Choosing N-representability conditions beyond P, Q and G: 6 electrons in 7 orbitals of BeN⁻ at 2.45 Å

BeN⁻, with its nuclei 2.45 Å apart along z. We keep 6 electrons in 7 localized ROHF/cc-pVDZ orbitals of the triplet, and freeze the other 6. Filled in the mean field: 1 = s(Be), 2 = px(N). Half filled: 3 = pz(N), 4 = py(N). Empty: 5 = py(Be), 6 = px(Be), 7 = σ*(Be–N).

H = Σ h_pq E_pq + ½ Σ (pq|rs)(E_pq E_rs − δ_qr E_ps), where E_pq = a_p†a_q + b_p†b_q, and a and b annihilate up and down electrons. Our bounds are for this finite model, defined by these rounded integrals, with h_pq = h_qp, (pq|rs) = (qp|rs) = (rs|pq) and all others zero. Repulsion integrals under 3 were replaced by their mean field. All energies are in millihartree.
h11 = −1190, h22 = −2069, h33 = −2104, h44 = −2143, h55 = −1116, h66 = −1155, h77 = −1325, h13 = 182, h17 = −115, h26 = 223, h37 = −248, h45 = 120
(11|11) = 334, (11|22) = 187, (11|33) = 202, (11|44) = 184, (11|55) = 330, (11|66) = 325, (11|77) = 312, (22|22) = 578, (22|33) = 523, (22|44) = 548, (22|55) = 206, (22|66) = 228, (22|77) = 297, (33|33) = 581, (33|44) = 548, (33|55) = 220, (33|66) = 235, (33|77) = 323, (44|44) = 639, (44|55) = 207, (44|66) = 220, (44|77) = 301, (55|55) = 362, (55|66) = 320, (55|77) = 321, (66|66) = 353, (66|77) = 321, (77|77) = 372
(12|12) = 3, (13|13) = 15, (15|15) = 69, (16|16) = 66, (17|17) = 50, (23|23) = 28, (24|24) = 30, (26|26) = 31, (27|27) = 9, (34|34) = 30, (35|35) = 3, (36|36) = 4, (37|37) = 62, (45|45) = 11, (47|47) = 9, (56|56) = 18, (57|57) = 21, (67|67) = 21
(11|13) = 15, (11|17) = −10, (11|26) = 24, (11|37) = −41, (11|45) = 13, (22|13) = −48, (22|17) = 29, (22|26) = −95, (22|37) = 105, (22|45) = −49, (33|13) = −54, (33|17) = 30, (33|26) = −80, (33|37) = 116, (33|45) = −47, (44|13) = −51, (44|17) = 29, (44|26) = −90, (44|37) = 115, (44|45) = −62, (55|13) = 6, (55|17) = 15, (55|26) = 20, (55|37) = −35, (55|45) = 14, (66|13) = 4, (66|17) = 15, (66|26) = 20, (66|37) = −29, (66|45) = 8, (77|13) = −15, (77|17) = 28, (77|37) = −10
(12|16) = 13, (12|23) = −4, (12|67) = 5, (13|17) = −20, (13|26) = 11, (13|37) = −15, (13|45) = 6, (14|15) = 7, (14|34) = −4, (14|57) = 3, (15|34) = −3, (15|35) = 5, (15|47) = 4, (15|57) = 15, (16|27) = 6, (16|36) = 5, (16|67) = 14, (23|27) = 7, (23|36) = −6, (23|67) = −6, (24|25) = −4, (24|46) = −7, (25|56) = 3, (26|37) = −35, (26|45) = 16, (27|36) = −3, (27|67) = 3, (34|35) = −3, (34|47) = 8, (34|57) = −5, (35|57) = −5, (36|67) = −4, (37|45) = −22

How cheaply can we bound the energy E of the lowest triplet to within 7? The variational 2-RDM (two-electron reduced density matrix) lower bound, or bootstrap, is a semidefinite program. Its unknowns are the one- and two-body moments (expectation values), and it minimizes ⟨H⟩ under conditions that the true state meets. The moments that it finds, the minimizer, need not be those of any state. They can be taken real, and averaged over spin rotations and the changes of orbitals' signs that leave H unchanged. For an open shell, averaging over rotations makes the program smaller but the bound weaker. We start with the sum rules ⟨N⟩ = 6, ⟨E_pq N⟩ = 6⟨E_pq⟩ and ⟨S²⟩ = 2, and with ⟨O†O⟩ ≥ 0 for every O that removes two electrons (the P condition), adds two (Q) or moves one (G). At each step we try further conditions, going on to larger ones, up to a limit, if none gains much. We shortlist them by their results, and from that list keep the cheapest that meets the target, or else the cheapest that gains at least two thirds as much as the best.

For orbital 1, say, n1 = E11, m1 = 2 − n1, q1 = n1 − 1, S1 is its spin, and z1, s1 and d1 project on zero, single and double occupation. A configuration lists the number of electrons in each orbital. The upper bound comes from a truncated configuration-interaction (CI) trial state, here CISD (up to two electrons moved from 2121000), at −5809.54. Its main configurations, with their weights rounded down, are 2121000 89.8%, 0121200 2.7%, 0121020 2.4%, 2111001 2.3%, 2101002 0.80%, 2021010 0.38%. We build several such states with the help of full CI, which is affordable here, and pick one with a small error. Full CI also guides the search, by showing how much is left to gain. Numbers are computed in floating point unless they are called proved. Proved bounds are rounded outwards. Unproved energies and gains can be off by 1 in their last digit, as we round them so that they add up. Working uses the printed numbers, an expectation value given without working uses the unrounded moments, and a 0 may be a small number rounded.

Step 1. P, Q and G give −5842.62, which leaves a gap of 33.08. We show a few of the moments, rounded, in units of 10⁻³. We mostly pick ones that differ a lot from the trial state's, or that a test below depends on.
moment | meaning | trial state | minimizer
d7 | σ*(Be–N) doubly occupied | 11 | 41
m3 | holes in pz(N) | 47 | 489
q2 | excess electrons in px(N) | −4 | 227
S1·S2 | spin correlation of s(Be) and px(N) | 0 | 28
S1·S3 | spin correlation of s(Be) and pz(N) | −2 | 25
S3·S7 | spin correlation of pz(N) and σ*(Be–N) | −14 | −52
E73 | an electron from pz(N) to σ*(Be–N) | −163 | −120
Against the trial state, the minimizer changes the terms of H that move no electrons by +55.1. Among the others, it saves most on moving an electron from pz(N) to σ*(Be–N) (−24.2), then an electron from px(N) to px(Be) (−16.4), then two electrons from px(N) and pz(N) to px(Be) and σ*(Be–N) (−7.9).

Erdahl's T1 condition is ⟨O†O + OO†⟩ ≥ 0 for any sum O of products of three annihilators. The three-body terms cancel. T2 is like T1, but for products of a creator followed by two annihilators. The negative eigenvalues of the whole T1 matrix, over spin orbitals, add up to −852 in those units, with most weight on products of the orbitals 126 (7%), 136 (6%), 137 (6%) and 135 (6%). Those of T2 add up to −4307, led by 6†26 (3%), 5†45 (3%), 7†37 (3%) and 5†26 (2%).

To find the numbered tests, we scan thousands of simple inequalities at the minimizer, and pick a few that it breaks, favouring short ones with a large estimated gain.

(1) An odd number of electrons in pz(N) leaves a net spin. With Y = m3 − 1 and T = S3 + 2 S7, Y + 2Tz is odd, so its square is at least 1, and averaging over rotations gives 3Y² + 4T² ≥ 3.
⟨Y²⟩ = ⟨1 − m3 + 2 z3⟩ = 1000 − 489 + 2(17) = 545
⟨T²⟩ = ⟨¾ s3 + 3 s7 + 4 S3·S7⟩ = ¾(455) + 3(37) + 4(−52) ≈ 244
⟨3Y² + 4T² − 3⟩ = 3(545) + 4(244) − 3000 = −389, which is impossible. The trial state gives 113.

(2) While s(Be) holds one electron, the other orbitals have spin ½ or 3/2, to make 1 in all. Then S1·S = ½(S² + S1² − (S − S1)²) is 1 or −½. So S1·S ≤ s1.
⟨S1·S⟩ = ⟨¾ s1 + S1·S2 + S1·S3 + S1·S4 + S1·S5 + S1·S6 + S1·S7⟩ = ¾(55) + 28 + 25 + 24 + 3 + 9 + (−1) ≈ 129
⟨s1 − S1·S⟩ = 55 − 129 = −74, which is impossible. The trial state gives 2.4.

(3) X = q2 + q4, the electrons in px(N) and py(N) less 2, takes integer values, so X² ≥ X.
⟨X⟩ = ⟨q2 + q4⟩ = 227 + 126 = 353
⟨X²⟩ = ⟨2 − s2 − s4 + 2 q2q4⟩ = 2000 − 757 − 870 + 2(−51) = 271
⟨½X(X − 1)⟩ = ½(271) − ½(353) = −41, which is impossible. The trial state gives 7.9. Mixing in 41/48.9 ≈ 84% of the trial state would repair it, so alone it can close at most that much of the gap.

T2′ extends T2 by letting each of its two squares add its own single annihilators, on any of the same orbitals, to O. Three sets in braces give the orbitals for each of O's three factors. Doublet or quartet limits O to that spin. We can ask that a few orbitals have a positive reduced density matrix, with only the electron numbers and spins that the other orbitals can complete. Its higher moments are new unknowns, shared with any other condition on those orbitals. A triangle inequality says that the probabilities of an occupation pattern on three spin orbitals and of its opposite have a nonnegative sum.
A condition's cost is its number of Lagrange multipliers: one for an equation or inequality, and r(r + 1)/2 for each spin block with r rows, which makes 3724 for P, Q and G. Its least eigenvalue is that of its matrix at the current minimizer, in the moments' units, with a row for each distinct product of operators. Its gain is the rise in the bound when we add it and solve again. A density matrix has a row for each allowed state. Higher moments are chosen to make the least eigenvalue as large as possible, even where kept conditions share them.
To search for good orbitals for a type of condition, we estimate the gains of many choices, solve with up to three of the most promising, and list the best. Other candidates may just take the orbitals of a numbered test. In all we solve with 16 conditions, and list 12.
condition | cost | least eigenvalue | gain
(2) alone | 1 | – | 0.70
(3) alone | 1 | – | 0.30
(2) for every choice of orbitals | 7 | – | 0.80
density matrix of {3,7} | 15 | −4.2 | 1.34
density matrix of {2,4} | 15 | −5.1 | 0.30
(1) for every choice of orbitals | 42 | – | 1.02
density matrix of {1,3,7} | 104 | −4.1 | 4.39
density matrices of {1,3,7} and {3,6,7} | 208 | −4.1 | 4.62
T2′ on {4,5,6}†{2,4}{5,6} | 606 | −27 | 1.42
doublet T1 on {2,3}{5,6,7}{1,2,3,4} | 666 | −35 | 2.87
all triangle inequalities | 728 | −21 | 1.79
T1 on {2,3}{5,6,7}{1,2,3,4} | 786 | −35 | 2.87
We keep the density matrix of {1,3,7}, and the gap falls to 28.69.

Step 2.
moment | meaning | trial state | minimizer
m3 | holes in pz(N) | 47 | 506
q2 | excess electrons in px(N) | −4 | 225
S1·S2 | spin correlation of s(Be) and px(N) | 0 | 37
S4·S5 | spin correlation of py(N) and py(Be) | 0 | −55
E73 | an electron from pz(N) to σ*(Be–N) | −163 | −90

The negative eigenvalues of T1 add up to −727, led by 126 (10%), 226 (7%), 145 (7%) and 125 (6%). Those of T2 add up to −3195, led by 6†26 (5%), 5†45 (4%), 1†12 (3%) and 5†26 (3%).

(4) This tests the spins and occupations of s(Be) and px(N) with the T2′ operators u = a1E12 and v = m1a2, writing (u,v) for ⟨u†v + vu†⟩.
(u,u) = ⟨m1 − z1 − 2 S1·S2⟩ = 239 − 93 − 2(37) = 72
(v,v) = ⟨m1 + 2 z1⟩ = 239 + 2(93) = 425
(u,v) = ⟨½ m1 + z1⟩ = ½(239) + 93 = 212.5
For O = 2u − v, (O,O) = 4(72) + 425 − 4(212.5) = −137, which is impossible. The trial state gives 7.3.

(5) W = 2 S4·S5 + S2·S5 vanishes unless py(Be) has an unpaired electron. If only orbital 4 has one too, W ≥ −3/2, and if only 2 has, W ≥ −¾. If both have, W is ¾ in the quartet and −¾ ± ½√3 in the doublets. So, rounding down, W ≥ −(13/8) s5.
⟨(13/8) s5 + 2 S4·S5 + S2·S5⟩ = (13/8)(33) + 2(−55) + (−37) ≈ −93, which is impossible. The trial state gives 4.7.

We solve with 20 conditions, and list 12. From a long list like this one we also drop some at random, but never the best of all.
condition | cost | least eigenvalue | gain
(5) alone | 1 | – | 0.26
(4) alone | 1 | – | 0.07
density matrix of {2,4,5} | 104 | −2.0 | 0.75
density matrices of {1,3,7} and {3,6,7} | 208 | −0.22 | 0.23
(5) for every choice of orbitals | 210 | – | 1.16
doublet T1 on {2,3}{1,2,3}{2,6,7} | 231 | −40 | 1.04
density matrices of {2,4,5}, {2,5,6} and {4,5,6} | 312 | −2.0 | 2.08
T1 on {2,4}{3,7}{2,4,5,6} | 355 | −25 | 1.74
all triangle inequalities | 728 | −20 | 0.77
density matrices of {1,2,3,6} and {2,4,5,6} | 1756 | −1.3 | 6.08
quartet T2 on {1,5,6}†{1,3,4,5,6,7}{2,3,4,5,6,7} | 2016 | −29 | 2.26
T1 on {2,3,4}{1,2,3,4}{2,3,4,5,6,7} | 2206 | −40 | 2.70
The last addition has cut the gain of the density matrices of {1,3,7} and {3,6,7} from 4.62 to 0.23. We keep the density matrices of {1,2,3,6} and {2,4,5,6}, and the gap falls to 22.61.

Step 3.
moment | meaning | trial state | minimizer
m3 | holes in pz(N) | 47 | 428
s4 | py(N) singly occupied | 997 | 849
m1n7 | holes in s(Be) times electrons in σ*(Be–N) | 13 | 121
m3q4 | holes in pz(N) times excess electrons in py(N) | −1 | 184
E62E73 | electrons from px(N) to px(Be) and from pz(N) to σ*(Be–N) | 63 | 183

The negative eigenvalues of T1 add up to −271, led by 237 (9%), 145 (6%), 156 (6%) and 115 (6%). Those of T2 add up to −1267, led by 7†37 (6%), 1†14 (4%), 5†37 (4%) and 5†45 (4%).

(6) An odd number of electrons in s(Be), py(Be), px(Be) and σ*(Be–N) leaves a net spin. With Y = m1 − n5 − n6 − n7 + 1 and T = S1 − S5 − S6 − S7, Y + 2Tz is odd, so 3Y² + 4T² ≥ 3.
⟨Y²⟩ = ⟨1 + 3 m1 − n5 − n6 − n7 + 2 z1 + 2 d5 + 2 d6 + 2 d7 − 2 m1n5 − 2 m1n6 − 2 m1n7 + 2 n5n6 + 2 n5n7 + 2 n6n7⟩ = 1000 + 3(199) − 141 − 118 − 111 + 2(83) + 2(37) + 2(38) + 2(30) − 2(193) − 2(170) − 2(121) + 2(12) + 2(34) + 2(32) = 791
⟨T²⟩ = ⟨¾ s1 + ¾ s5 + ¾ s6 + ¾ s7 − 2 S1·S5 − 2 S1·S6 − 2 S1·S7 + 2 S5·S6 + 2 S5·S7 + 2 S6·S7⟩ = ¾(34) + ¾(66) + ¾(42) + ¾(52) − 2(9) − 2(3) − 2(−1) + 2(1) + 2(2) + 2(−5) = 119.5
⟨3Y² + 4T² − 3⟩ = 3(791) + 4(119.5) − 3000 = −149, which is impossible. The trial state gives 58. So alone it can close at most 149/207 ≈ 72% of the gap.

(7) X = m3 − q2 − q4, or 4 less the electrons in px(N), pz(N) and py(N), takes integer values, so X² ≥ X.
⟨X⟩ = ⟨m3 − q2 − q4⟩ = 428 − 115 − 143 = 170
⟨X²⟩ = ⟨2 + m3 − s2 + 2 z3 − s4 − 2 q2m3 + 2 q2q4 − 2 m3q4⟩ = 2000 + 428 − 867 + 2(18) − 849 − 2(124) + 2(−1) − 2(184) = 130
⟨½X(X − 1)⟩ = ½(130) − ½(170) = −20, which is impossible. The trial state gives 14.8. So alone it can close at most 20/34.8 ≈ 57% of the gap.

Braces limit O to some orbitals.
We solve with 22 conditions, and list 12.
condition | cost | least eigenvalue | gain
(7) alone | 1 | – | 0.40
(6) alone | 1 | – | 0.15
density matrices of {1,3,5}, {1,5,7}, {2,3,7} and {3,4,7} | 416 | −1.3 | 2.90
T1 on {2,3,4}{2,3,4}{3,5,6,7} | 616 | −15 | 0.34
all triangle inequalities | 728 | 0.27 | 0.00
density matrix of {1,5,6,7} | 878 | −0.26 | 2.86
T1 on {2,3,4}{1,2,3,4}{2,3,4,5,6,7} | 2206 | −18 | 0.80
T1 on {1,2,3,4,6,7} | 2695 | −19 | 0.75
all of T1 | 6958 | −21 | 2.50
T2′ on {1,3,5,6,7} | 10455 | −20 | 2.85
T2 on {1,4,5,6,7}†{1,2,3,4,5,6}{1,2,3,4,6,7} | 33295 | −32 | 1.84
all of T2 | 69874 | −41 | 8.88
We keep all of T2, and the gap falls to 13.73.

We stop here, as the conditions have grown too costly.

These three additions cost 71734, and fall short of the target. Leaving out each addition in turn would lose 0.34, 1.69 and 8.88. For comparison, P, Q and G would leave 25.83 with all of T1 at a cost of 6958, or 8.79 with all of T2′ at a cost of 74781.

For the member of the multiplet with Sz = S, which S₊ annihilates, instead of the average over rotations, P, Q and G alone would cost 10675 and leave an energy gap of 19.65.

For the conditions that we kept, the Lagrange multipliers write H as a constant plus terms with nonnegative expectation values (a sum-of-squares certificate, too long to print). Rounding them and the trial state, checking in exact arithmetic and rounding the result outwards proves −5823.28 ≤ E ≤ −5809.54.
Evaluating the certificate in the trial state shows where the remaining gap is, rounded so as to add up: 0.69 in P, 1.49 in Q, 2.68 in G, 0.30 in the density matrix of {1,3,7}, 0.83 in the density matrices of {1,2,3,6} and {2,4,5,6} and 7.74 in all of T2. Full CI gives −5812.49, so 2.95 of the gap is the trial state's own error.